One electron on the bare nuclei of C₄H₅P (SMILES C#C/C=C\P)

The 10 nuclei of C₄H₅P are fixed by this idealized Z-matrix, in bohr and degrees:
C1
C2 C1 2.25
C3 C2 2.7 C1 180
C4 C3 2.55 C2 125
P5 C4 3.5 C3 124 C2 0
H6 C1 2 C2 180
H7 C3 2.05 C2 116 C4 180
H8 C4 2.05 C3 118 C2 180
H9 P5 2.7 C4 99 C3 40
H10 P5 2.65 C4 98 C3 140
One nonrelativistic electron in ℝ³ has H = −½Δ − Σ Zᵢ/rᵢ in atomic units. We enclose the deepest levels of this ion, C₄H₅P⁴³⁺.

Bounds are rounded outwards (lower ones down, upper ones up). Percentages come from the printed numbers.

Near a nucleus Z, the other 9 attract by Φ + U₁ + U₂ + …, where the multipole Uₗ has the angular mean square (Mₗrˡ)²/(2l+1), so M₁ is the field. Its 1s level should be near e = −Z²/2 − Φ. Distances are shown rounded, but all sums use them unrounded.
P5: Φ = 6/7.44 + 6/6.10 + 6/5.36 + 6/3.5 + 1/8.94 + 1/7.23 + 1/4.82 + 1/2.7 + 1/2.65 ≈ 5.830, so e ≈ −118.330. The fields, 0.49 from C4, 0.21 from C3, 0.16 from C2, 0.14 from H10 and 5 more, combine to M₁ = 0.922; M₂ = 0.149 and M₃ = 0.060.

Cutting space into disjoint balls and their exterior, with Neumann conditions, lowers every level. For a nucleus alone in a ball of radius d, the slopes of hydrogen's regular s and p solutions at Zd give floors, in units of Z²: P (d = 1) has its first two levels above −0.501×225 and −0.126×225; C (d = 0.7) has no level under −0.522×36; H (d = 0.6) has no level under −2.557. In P5's ball the others attract by at most Σ Z/(distance − 1) ≈ 6/6.44 + 6/5.10 + 6/4.36 + 6/2.5 + 1/7.94 + 1/6.23 + 1/3.82 + 1/1.7 + 1/1.65, which rounds up to 7.7. The exterior's potential is harmonic, so it is lowest on some ball's surface. For each ball, here are that attraction, the floors under its first two levels, and the floor under the potential on its surface.
ball | others | first | second | surface
C1 | 9.9 | −28.7 | – | −18.5
C2 | 12.3 | −31.1 | – | −20.9
C3 | 12.5 | −31.3 | – | −21.1
C4 | 12.8 | −31.6 | – | −21.4
P5 | 7.7 | −120.5 | −36.1 | −22.7
H9 (the worst H) | 12.9 | −15.5 | – | −14.6
So at most one level lies under ρ = −36.1, set by P5's second level, and the ground energy is at least −120.5, against −968 for the united atom. The balls tried give no ρ a full hartree above the 1s levels of C, so those aren't enclosed.

With that count, Temple's lower bound lies about σ²/(−36.1 − e) under the energy of a trial function with variance σ². A plain 1s has σ² ≈ M₁²/Z² + 9M₂²/2Z⁴ + 45M₃²/Z⁶. The factor 1 + Σ Uₗ(1/(lZ²) + r/((l+1)Z)), over l ≤ L, cancels those multipoles and gains about 9M₁²/4Z⁴ + 15M₂²/2Z⁶ + 525M₃²/8Z⁸.
P5: σ² ≈ 0.922²/225 + 0.149²/11250 + 0.060²/253125 ≈ 0.0038, and with every remainder bounded it is at most 0.0038, costing 0.0038/82.2 = 4.6×10⁻⁵. Polarizing gains 3.8×10⁻⁵ + 1.5×10⁻⁸ + 9.2×10⁻¹¹, and leaves σ² ≤ 2.2×10⁻⁶, 2.6×10⁻⁸, 1.1×10⁻⁸ for L = 1, 2, 3.

Temple's and Ritz's bounds take 90 ms of interval arithmetic. The table has the level's enclosure without polarization, its widths before rounding as L grows, and the best enclosure.
level | near | L=0 | widths at L=1, 2, 3 | best | width/Φ
1 | P5 | [−118.330426, −118.330379] | 3×10⁻⁸, 3×10⁻¹⁰, 1×10⁻¹⁰ | [−118.330417080, −118.330417079] | 2×10⁻⁸%

To more digits P5's e is in [−118.3303794, −118.3303793], so level 1 lies between 3.76×10⁻⁵ and 3.78×10⁻⁵ below it. The balls' −120.5 was 1.8% too low.